Frustrating spins 1 on a vertex-sharing pair of tetrahedra

All 7 sites have spin s = 1. H = Σ J Sᵢ·Sⱼ over 12 bonds:
J = 3 on 4–5, 4–6, 4–7
J = 1 on 1–3, 2–3, 3–4
J = x on 1–2, 1–4, 2–4, 5–6, 5–7, 6–7
As x rises from 0, bound the first point x* at which the ground state's total spin changes.

Bounds are rounded outwards (lower ones down, upper ones up), and the intercepts and slopes of the states' lines are rounded up. Percentages come from the printed bounds.

Write H = A + xB. For x ≤ 0, Lieb–Mattis applies to the sublattices {1,2,4} and {3,5,6,7}, of spins 3×1 = 3 and 4×1 = 4, so S = 1. Let E be the lowest energy with S = 1, and F that of the other 7 sectors. Certified diagonalization (<0.1 s) gives, at x = 0:
S | multiplets | energy ≥ | slope ⟨B⟩ ≤
0 | 36 | −12.745 | 5.806
1 | 91 | −15.661 | 5.773
2 | 105 | −15.418 | 5.043
3 | 84 | −14.985 | 3.834
4 | 49 | −13.443 | 3.250
The 3 sectors left out have energy ≥ −10.827.

Split B into solvable pieces, with S(…) summing spins:
  0.5 S(1,2,4)² ≥ 0
  0.5 S(5,6,7)² ≥ 0
Subtract the squares' s(s+1) terms, 3×2 = 6. So B ≥ −6. By Weyl, F ≥ −15.418 − 6x while E's state at x = 0 gives E ≤ −15.66 + 5.773x, so x* ≥ 0.242/11.773 ≥ 0.0205.

E and F are concave, so they lie above their chords and below their states' lines ⟨A⟩ + x⟨B⟩. The spin holds while one of E's lines is under F's chords, and has changed once one of F's lines is under E's chords. A coarse scan first finds the spin changed at x = 0.5, so start there.
x = 0.5: E ≥ −12.798 with line −15.633 + 5.673x, and F ≥ −13.237 (S = 3) with line −14.818 + 3.164x.
  −15.66 + 5.773x minus F's chord is −0.242 at 0 and 0.4635 at 0.5, so x* ≥ 0.5×0.242/0.7055 ≥ 0.17.
  −14.818 + 3.164x minus E's chord is 0.843 at 0 and −0.438 at 0.5, so x* ≤ 0.5×0.843/1.281 ≤ 0.33.
x = 0.25: E ≥ −14.223 with line −15.654 + 5.729x, and F ≥ −14.178 (S = 2) with line −15.394 + 4.869x.
  [0, 0.25] is safe: at worst, at 0.25, −14.221 < −14.178.
  −15.654 + 5.729x minus F's chord is −0.04375 at 0.25 and 0.4475 at 0.5, so x* ≥ 0.25 + 0.25×0.04375/0.49125 ≥ 0.272.
  −15.394 + 4.869x minus E's chord is 0.04625 at 0.25 and −0.1615 at 0.5, so x* ≤ 0.25 + 0.25×0.04625/0.20775 ≤ 0.306.
x = 0.32: E ≥ −13.822 with line −15.65 + 5.715x, and F ≥ −13.839 (S = 2) with line −15.379 + 4.815x.
  −15.65 + 5.715x minus F's chord is −0.04325 at 0.25 and 0.0178 at 0.32, so x* ≥ 0.25 + 0.07×0.04325/0.06105 ≥ 0.2995.
  −15.379 + 4.815x minus E's chord is 0.04775 at 0.25 and −0.0162 at 0.32, so x* ≤ 0.25 + 0.07×0.04775/0.06395 ≤ 0.3023.
x = 0.301: E ≥ −13.9306 with line −15.6518 + 5.7185x, and F ≥ −13.9303 (S = 2) with line −15.3838 + 4.8295x.
  [0.25, 0.301] is safe: at worst, at 0.301, −13.9305 < −13.9303.
  −15.6518 + 5.7185x minus F's chord is −0.0002315 at 0.301 and 0.01712 at 0.32, so x* ≥ 0.301 + 0.019×0.0002315/0.0173515 ≥ 0.3012.
  −15.3838 + 4.8295x minus E's chord is 0.0004795 at 0.301 and −0.01636 at 0.32, so x* ≤ 0.301 + 0.019×0.0004795/0.0168395 ≤ 0.3016.

So 0.3012 ≤ x* ≤ 0.3016. The width is 0.13% of the lower end, and Weyl's bound reached 6.8% of that end. To first order in x, S = 2 would cross at (−15.418 + 15.661)/(5.773 − 5.043) ≈ 0.333. Classical spins start to cant near 0.333. Further diagonalization finds a ground state with S = 2 at x = 0.303; S = 3 at x = 0.5; S = 1 or 2 (tied to rounding) at x = 1; S = 2 at x = 1.5; S = 0 or 1 (tied to rounding) at x = 2; S = 0 at x = 3; S = 1 at x = 5 and 10.